A ring of 21 squares around 2/5 of a flux quantum

· · · A · · ·
· B C D E F ·
G H ○ ○ ○ I ·
J K ○ L M N O
P Q ○ R · · ·
· S T U · · ·

A flux f = 2/5 threads the hole ○, and the lettered unit squares are field-free, with Neumann walls. Bound the lowest eigenvalue λ₁ of the continuum magnetic Laplacian.

Bounds, including those on the difference between two levels, are rounded outwards (lower ones down, upper ones up). Gaps and that difference come from the printed bounds.

For an upper bound, let ψ have constant modulus, and let its phase change only across the strips from the hole to the outside: C, E, I, M, R and T of length 1; AD, GH, JK and PQ of length 2; LRU of length 3; LMNO of length 4. They cross at right angles in L, M and R, and add like resistors, to Σ1/length = 103/12, so λ₁ ≤ (4π/5)²/(21×103/12) ≤ 0.0351.

From below, split ψ into its means on the squares and a remainder, which costs at least π². That gives 1/λ₁ ≤ 1/a + 1/π², where a is the lowest level of the squares' graph Laplacian, with the phase 4π/5 on ST. Less 0.019, that matrix has these Gaussian pivots:

square | neighbours | diagonal | pivot
A | D | 0.981 | 0.981
B | C H | 1.981 | 1.981
C | B D | 1.981 | 1.476
D | A C E | 2.981 | 1.284
E | D F | 1.981 | 1.202
F | E I | 1.981 | 1.149
G | H J | 1.981 | 1.981
H | B G K | 2.981 | 1.606
I | F N | 1.981 | 1.088
J | G K P | 2.981 | 2.314
K | H J Q | 2.981 | 1.591
L | M R | 1.981 | 1.981
M | L N | 1.981 | 1.476
N | I M O | 2.981 | 1.370
O | N | 0.981 | 0.251
P | J Q | 1.981 | 1.328
Q | K P S | 2.981 | 0.900
R | L U | 1.981 | 0.937
S | Q T | 1.981 | 0.835
T | S U | 1.981 | 0.784
U | R T | 1.981 | 0.0021

All 21 are positive, so a > 0.019 and λ₁ ≥ 0.0189. On Crouzeix–Raviart triangles of diameter h:

h | edges | Liu's bound | linear Ritz | gap/Ritz | time
1 | 145 | 0.0214 | 0.0277 | 23% | 20 ms
1/2 | 542 | 0.0228 | 0.0254 | 10% | 50 ms
1/4 | 2092 | 0.02353 | 0.02451 | 4.0% | 80 ms
1/8 | 8216 | 0.02380 | 0.02420 | 1.7% | 0.5 s

Given Liu's bound on a higher level, Lehmann–Goerisch with quartic elements encloses two.

f | graph bound | given | λ₁ | λ₂ | strips' bound
1/10 | 0.00121 | λ₃ ≥ 0.192 | 0.001531 to 0.001532 | 0.1153 to 0.1154 | 4π²/18025 ≤ 0.00220
1/5 | 0.00487 | λ₃ ≥ 0.219 | 0.006111 to 0.006112 | 0.09479 to 0.09481 | 16π²/18025 ≤ 0.00877
3/10 | 0.0108 | λ₃ ≥ 0.25 | 0.01367 to 0.01368 | 0.07410 to 0.07412 | 36π²/18025 ≤ 0.0198
2/5 | 0.0189 | λ₃ ≥ 0.281 | 0.02399 to 0.02400 | 0.05556 to 0.05557 | 64π²/18025 ≤ 0.0351
9/20 | 0.0234 | λ₃ ≥ 0.295 | 0.02977 to 0.02978 | 0.04770 to 0.04771 | 81π²/18025 ≤ 0.0444
1/2 | 0.0262 | λ₃ ≥ 0.301 | 0.03350 to 0.03351 | 0.04327 to 0.04328 | 4π²/721 ≤ 0.0548

At f = 1/2 they avoid crossing by 0.00976 to 0.00978, and the lower quartic state has these probabilities, in percent and uncertified:

  ·   ·   · 5.0   ·   ·   ·
  · 8.0 6.6 4.8 2.9 1.6   ·
9.1 8.7   ○   ○   ○ 0.6   ·
9.1 8.9   ○ 0.7 0.1 0.1 0.1
8.7 8.1   ○ 1.8   ·   ·   ·
  · 6.8 5.0 3.3   ·   ·   ·